Anisotropic Rabi model with a Kerr term: bounds on ⟨a†a⟩

A doublet (σz = ±1, σ₊ = σ₋† = |↑⟩⟨↓|) couples to an untruncated oscillator a. In units of a's quantum,
H = a†a + 0.5σz + 0.2a†²a² + (aσ₊ + a†σ₋) + 1.5(a†σ₊ + aσ₋).
Enclose ⟨a†a⟩ in the lowest of the states that H connects to |0,↑⟩ (no quanta).

Bounds are rounded outwards (lower ones down, upper ones up), and pivots are rounded down. Widths come from the printed numbers.

aσ₋ annihilates |0,↑⟩, and a†σ₋ and a†σ₊ alternately generate |0,↑⟩, |1,↓⟩, |2,↑⟩, |3,↓⟩, |4,↑⟩, …. In this chain d(n) = ⟨n|H|n⟩ and β(n) = ⟨n−1|H|n⟩², counting sites from 0.
|2j,↑⟩: d(2j) = 2j + 0.5 + 0.2(2j)(2j−1) = 0.8j² + 1.6j + 0.5, β(2j) = 2.25(2j).
|2j+1,↓⟩: d(2j+1) = (2j+1) − 0.5 + 0.2(2j+1)(2j) = 0.8j² + 2.4j + 0.5, β(2j+1) = 2j+1.
Thus d = 0.5, 0.5, 2.9, 3.7, 6.9, 8.5, 12.5, 14.9, … and β = 0, 1, 4.5, 3, 9, 5, 13.5, 7, ….

The lowest state is a trial state for H + εa†a, whose lowest level therefore obeys E(ε) ≤ E(0) + ε⟨a†a⟩. So E(0) is needed from above, and E(±ε) from below. The state ψ = (54, −100, 61, −27, 11, −3, 1) has Σψ² = 17497 and Σdψ² = 1458 + 5000 + 10790.9 + 2697.3 + 834.9 + 76.5 + 12.5 = 20870.1, and the links subtract 2(5400√1 + 6100√4.5 + 1647√3 + 297√9 + 33√5 + 3√13.5) ≥ 44337.1, so ⟨H⟩ ≤ (20870.1 − 44337.1)/17497 ≤ −1.3412. Its own value of a†a, (10000 + 7442 + 2187 + 484 + 45 + 6)/17497 ≈ 1.15, is no bound.

For ε = 0.05, d(2j) = 0.8j² + 1.7j + 0.5 and d(2j+1) = 0.8j² + 2.5j + 0.55. For any weight q > 0, a link can lower the energy by at most qψ(n)² + (β/q)ψ(n−1)², by a completed square. So H ≥ diag R, with R(n) = d(n) − q(n) − β(n+1)/q(n+1) and q(0) = 0. The weights q(2j) = 1.25(2j) and q(2j+1) = 1.25(2j+1) give
R(2j) = 0.8j² + 1.7j + 0.5 − 1.25(2j) − 0.8 = 0.8j² − 0.8j − 0.3,
R(2j+1) = 0.8j² + 2.5j + 0.55 − 1.25(2j+1) − 1.8 = 0.8j² − 2.5.
Beyond site 6, R(n) ≥ R(7) = 4.7 ≥ x = −1.2846, so there the pivots of H − x, eliminated inwards by p(n) = d(n) − x − β(n+1)/p(n+1), are at least q(n). From q(7) = 8.75, rounding down:
p(6): 14.0846 − 7/8.75 → 13.2846
p(5): 10.0346 − 13.5/13.2846 → 9.0183
p(4): 8.3846 − 5/9.0183 → 7.8301
p(3): 5.1346 − 9/7.8301 → 3.9851
p(2): 4.2846 − 3/3.9851 → 3.5317
p(1): 1.8346 − 4.5/3.5317 → 0.5604
p(0): 1.7846 − 1/0.5604 → 0.0001
All are positive, so E(0.05) ≥ −1.2846.

For ε = −0.05, d(2j) = 0.8j² + 1.5j + 0.5 and d(2j+1) = 0.8j² + 2.3j + 0.45. The same q gives R(2j) = 0.8j² − j − 0.3 and R(2j+1) = 0.8j² − 0.2j − 2.6. Beyond site 6, R(n) ≥ R(7) = 4 ≥ x = −1.3999, and from q(7) = 8.75:
p(6): 13.5999 − 7/8.75 → 12.7999
p(5): 9.6499 − 13.5/12.7999 → 8.5952
p(4): 8.0999 − 5/8.5952 → 7.5181
p(3): 4.9499 − 9/7.5181 → 3.7527
p(2): 4.1999 − 3/3.7527 → 3.4004
p(1): 1.8499 − 4.5/3.4004 → 0.5265
p(0): 1.8999 − 1/0.5265 → 0.0005
So E(−0.05) ≥ −1.3999.

Hence ⟨a†a⟩ ≥ (−1.2846 + 1.3412)/0.05 = 1.132 and ⟨a†a⟩ ≤ (−1.3412 + 1.3999)/0.05 = 1.174. With more digits in the energies, and ⟨a†a⟩ ≈ 1.15 as the scale:
last site kept | ε | lower | upper | width/⟨a†a⟩
3 | ±0.1 | 0.45 | 1.93 | 1.3
3 | ±0.01 | −5.9 | 8.3 | 12
3 | ±0.001 | −70 | 72 | 123
6 | ±0.1 | 1.122 | 1.183 | 0.053
6 | ±0.01 | 1.146 | 1.158 | 0.010
6 | ±0.001 | 1.126 | 1.178 | 0.045
10 | ±0.1 | 1.123 | 1.183 | 0.052
10 | ±0.01 | 1.1492 | 1.1553 | 0.0053
10 | ±0.001 | 1.15195 | 1.15255 | 5.2e-4

The curvature −E″(0) ≈ 0.59 adds about 0.59|ε| to the width at small ε, while errors in the energies are divided by |ε|. From the row with last site 10 and ε = ±0.001, 1.15195 ≤ ⟨a†a⟩ ≤ 1.15255.